The one-dimensional soft-Coulomb model of H₅³⁺

Two electrons on a continuous line repel by w(r) = 1/√(r² + 1), in atomic units. Fixed nuclei of charges 1, 1, 1, 1 and 1 at x = −5, −2.5, 0, 2.5 and 5 attract each with v(x) = −1/√((x + 5)² + 1) − 1/√((x + 2.5)² + 1) − 1/√(x² + 1) − 1/√((x − 2.5)² + 1) − 1/√((x − 5)² + 1). E is the lowest singlet, and E′ the lowest triplet. Nuclear repulsion is not included.

Bounds, including those on v and orbital energies, are rounded outwards (lower ones down, upper ones up). Gaps come from the printed numbers.

Cutting the line at ±11 with Neumann conditions can only lower E, and v ≥ −0.509 outside. With one or two electrons out there, their repulsion dropped and the rest bounded as below, the energy is at least −1.959 − 0.509 = −2.468 or −2 × 0.509 = −1.018. So a lower bound for |x| < 11 holds on the whole line, up to −2.468.

At the nuclei, v(0) = −1/√26 − 1/√7.25 − 1 − 1/√7.25 − 1/√26 = −2.135, v(2.5) = −1/√57.25 − 1/√26 − 1/√7.25 − 1 − 1/√7.25 = −2.071 and v(5) = −1/√101 − 1/√57.25 − 1/√26 − 1/√7.25 − 1 = −1.799. Inside the cuts, orbitals 1 to 3 have energies of at least −1.959, −1.803, −1.628. Dropping w gives E ≥ −2 × 1.959 = −3.918.

A preliminary trial state gives E ≤ −3.52. Bazley's inequality w ≥ P[P(w + c)⁻¹P]⁻¹P − c holds for any projection P and shift c > 0. If P keeps the orbital products with energy under the cutoff −3.52 + c, all others stay at or above −3.52, and a finite matrix gives the bound. For the orbitals (1,1) alone, ⟨w⟩ ≈ 0.550 would become 1/1.831 − 0.1 ≈ 0.446 at c = 0.1. The cutoff −3.42 keeps five singlets and gives −3.526. The final trial state's main configurations in the first eight orbitals have these uncertified weights.
orbitals | energy | in that matrix's lowest state | in the final trial state
(1,1) | −2 × 1.959 = −3.918 | 0.6179 | 0.6098
(2,2) | −2 × 1.803 = −3.606 | 0.2083 | 0.2133
(1,3) | −1.959 − 1.628 = −3.587 | 0.1738 | 0.1767
all others | – | under 0.0005 | 0.0002

Rayleigh–Ritz with walls at ±11 gives upper bounds, and gaps are relative to w's effect, 0.393.
c | cutoff | Neumann states | lower | upper | gap | time
0.1 | −3.42 | 5 | −3.52523 | −3.52463 | 0.15% | 50 ms
0.7 | −2.82 | 14 | −3.52496 | −3.52476 | 0.051% | 40 ms
1.5 | −2.02 | 37 | −3.524897 | −3.524828 | 0.018% | 40 ms
3 | −0.52 | 98 | −3.524880 | −3.524865 | 0.0038% | 60 ms
So −3.524880 ≤ E ≤ −3.524865. Removing one electron leaves H₅⁴⁺ in [−1.95872, −1.95871], costing 1.566145 to 1.566170.

The same method encloses the other state.
state | bound without w (inside the cuts) | main orbitals and weight | lower | upper | minus E
lowest triplet | −3.762 | (1,2), 92% | −3.507022 | −3.507004 | [0.017843, 0.017876]

Moving the five nuclei gives:
spacings | nuclear repulsion | that plus E | E′ − E
1.5, 1.5, 1.5, 1.5 | 4w(1.5) + 3w(3) + 2w(4.5) + w(6) = 3.7657 | [−0.78993, −0.78992] | [0.11973, 0.11975]
2, 2, 2, 2 | 4w(2) + 3w(4) + 2w(6) + w(8) = 2.9693 | [−0.99129, −0.99127] | [0.04512, 0.04514]
2.5, 2.5, 2.5, 2.5 | 4w(2.5) + 3w(5) + 2w(7.5) + w(10) = 2.4377423 | [−1.087138, −1.087122] | [0.017843, 0.017876]
3, 3, 3, 3 | 4w(3) + 3w(6) + 2w(9) + w(12) = 2.0620 | [−1.12975, −1.12974] | [0.00752, 0.00754]
4, 4, 4, 4 | 4w(4) + 3w(8) + 2w(12) + w(16) = 1.5707 | [−1.15090, −1.15089] | [0.00145, 0.00147]
The total falls at each step outwards.